A two-dimensional donor with Rashba coupling, in an in-plane Zeeman field

In effective atomic units, H = ½p² + 2(σ_xp_y − σ_yp_x) − 2σ_x − 1/r, with Pauli matrices σ. Enclose E, the lowest level with odd parity under x → −x combined with σ_x, in the 2D continuum.

Bounds are rounded outwards (lower ones down, upper ones up). Gaps and percentages come from the printed numbers.

Without the attraction, H₀ has the lowest band ½p² − √((2p_y − 2)² + (2p_x)²). At its minimum the spin lies along the field, and the energy is E₀ = −2²/2 − 2 = −4. Below, a label (m, spin) stands for its normalized projection on the mirror sector, so that m = 0 with ↑ has the spinor (|↑⟩ − |↓⟩)/√2.

Absorbing the coupling into a matrix gauge field costs at most (4 + 4)/2, so the diamagnetic inequality gives E ≥ −2 − 4 − 2 = −8. Giving 0.245p² to the attraction puts its lowest level in this sector, n = 1/2, at −2/0.49. Then the band of H₀ − 0.245p² starts at −2²/1.02 − 2 = −302/51. Together, E ≥ −10.0033. From above, the trial function e^(−λr) with n, m, spin = 1/2, 0, ↑ has ⟨H⟩ = 0.5λ² − 2λ + 2, and λ = 2 gives E ≤ 0.

To prove E ≥ ε, show that H − ε has no negative eigenvalue. For a share t of the kinetic energy, write H − ε = [t(p² + λ²)/2 − 1/r] + W. The bracket is diagonal in the Sturmians, which are Coulomb functions with the common exponent λ and ⟨1/r⟩ = 1. Its entries are tλn − 1, with n = radial nodes + |m| + ½, so only the first few are negative. If W ≥ 0, then W ≥ WP(PWP)⁻¹PW for any projector P (Aronszajn), and with P on a few Sturmians that leaves a finite matrix. For one function φ, with w = ⟨s, Wφ⟩ on each Sturmian s, the determinant changes sign, so that one negative eigenvalue is lifted, if ⟨φ, Wφ⟩ + Σw²/(tλn − 1) < 0. Sturmians left out of a table have w = 0.

Take t = 0.35, λ = 3 and ε = −6.9. Then the band of H₀ − 0.175p² starts at −2²/1.3 − 2 = −66/13. That is at least ε + tλ²/2 = −5.325, so W ≥ 0. For the single Sturmian φ with n, m, spin = 1/2, 0, ↑,
  Wφ = [0.975/r + 2.4 + 2(σ_xp_y − σ_yp_x) − 2σ_x]φ.
The table has each operator's element between s and φ at λ = 1. By scaling, w is their sum with the weights 2.4/3 = 0.8, 2 and −2/3 ≈ −0.66667, plus 0.975 for s = φ.
s (n, m, spin) | overlap | σ_xp_y − σ_yp_x | σ_x | w | tλn − 1 | w²/(tλn − 1)
1/2, 0, ↑ | 1/2 | 0 | −1/2 | 1.708 | −0.475 | −6.142
3/2, 0, ↑ | −1/2 | 0 | 1/2 | −0.7333 | 0.575 | 0.9352
3/2, 1, ↓ | 0 | √2/2 | 0 | 1.414 | 0.575 | 3.477
The last column and ⟨φ, Wφ⟩ = 1.708 add up to −0.022 < 0. That lifts the bracket's only negative entry, so E ≥ −6.9.

Now P takes all Sturmians with n ≤ N. The upper bound is Rayleigh–Ritz's in the same shells, with its own λ, and both are checked in interval arithmetic.
N | functions | λ | t | lower | upper | gap/binding | seconds, given λ
1/2 | 1 | 3 | 0.35 | −6.9 | 0.0 | 9.9 | 0.009
3/2 | 4 | 3 | 0.22 | −5.56 | −3.86 | 2.4 | 0.009
5/2 | 9 | 3 | 0.15 | −5.04 | −4.45 | 0.84 | 0.009
9/2 | 25 | 2.5 | 0.138 | −4.757 | −4.672 | 0.12 | 0.01
13/2 | 49 | 2.5 | 0.13 | −4.7056 | −4.6963 | 0.013 | 0.01
19/2 | 100 | 2.5 | 0.129 | −4.69988 | −4.69956 | 4.6e-4 | 0.03
27/2 | 196 | 2.5 | 0.129 | −4.6996947 | −4.6996909 | 5.4e-6 | 0.07
39/2 | 400 | 2.5 | 0.12 | −4.6996926406 | −4.6996926351 | 7.9e-9 | 0.2
The binding energy obeys 0.6996926351 ≤ E₀ − E ≤ 0.6996926406, and relative gaps use its lower end. The earlier lower bounds fall short of the best upper one by 472% (diamagnetic inequality), 758% (shared kinetic energy) and 314% (one-function projection).

Perturbation theory from −2 adds 2 at first order, and −4 (|m| = 1) at second order. Its total, −4.000, is above the best upper bound by 100% of the binding energy.

Keeping only the lowest angular momenta, at N = 19/2 and the same λ, with t searched afresh:
max abs(m) | its weight in ψ at N = 39/2 (uncertified) | lower | upper
0 | 0.1981 | −6.6 | 0.0
1 | 0.4492 | −5.32 | −4.11
2 | 0.2486 | −4.95 | −4.56
3 | 0.0790 | −4.764 | −4.668
4 | 0.0197 | −4.713 | −4.6926

The best Ritz function's moments (uncertified), with the first trial's in brackets, are ⟨1/r⟩ ≈ 2.21 (4.00), ⟨r⟩ ≈ 0.889 (0.500), ⟨σ_xp_y − σ_yp_x⟩ ≈ −2.45 (0) and ⟨σ_x⟩ ≈ 0.572 (−1.00).

Other levels, bounded the same way:
sector | level | lower | upper | level − E ≥ | ≤
even mirror parity | 1 | −6.64102 | −6.64101 | −1.94133 | −1.94131

The sector's lowest level of H + gσ_x is concave in g, and its slope is the mean ⟨σ_x⟩. So the chords between lower bounds at ±g and E ≤ −4.6996926351 enclose that mean.
g | lower at g | lower at −g | mean ≥ | ≤
0.6 | −4.4998666241 | −5.1294552240 | 0.33 | 0.72
0.06 | −4.6665588019 | −4.7351520858 | 0.552 | 0.591
0.006 | −4.6962713612 | −4.7031371766 | 0.5702 | 0.5741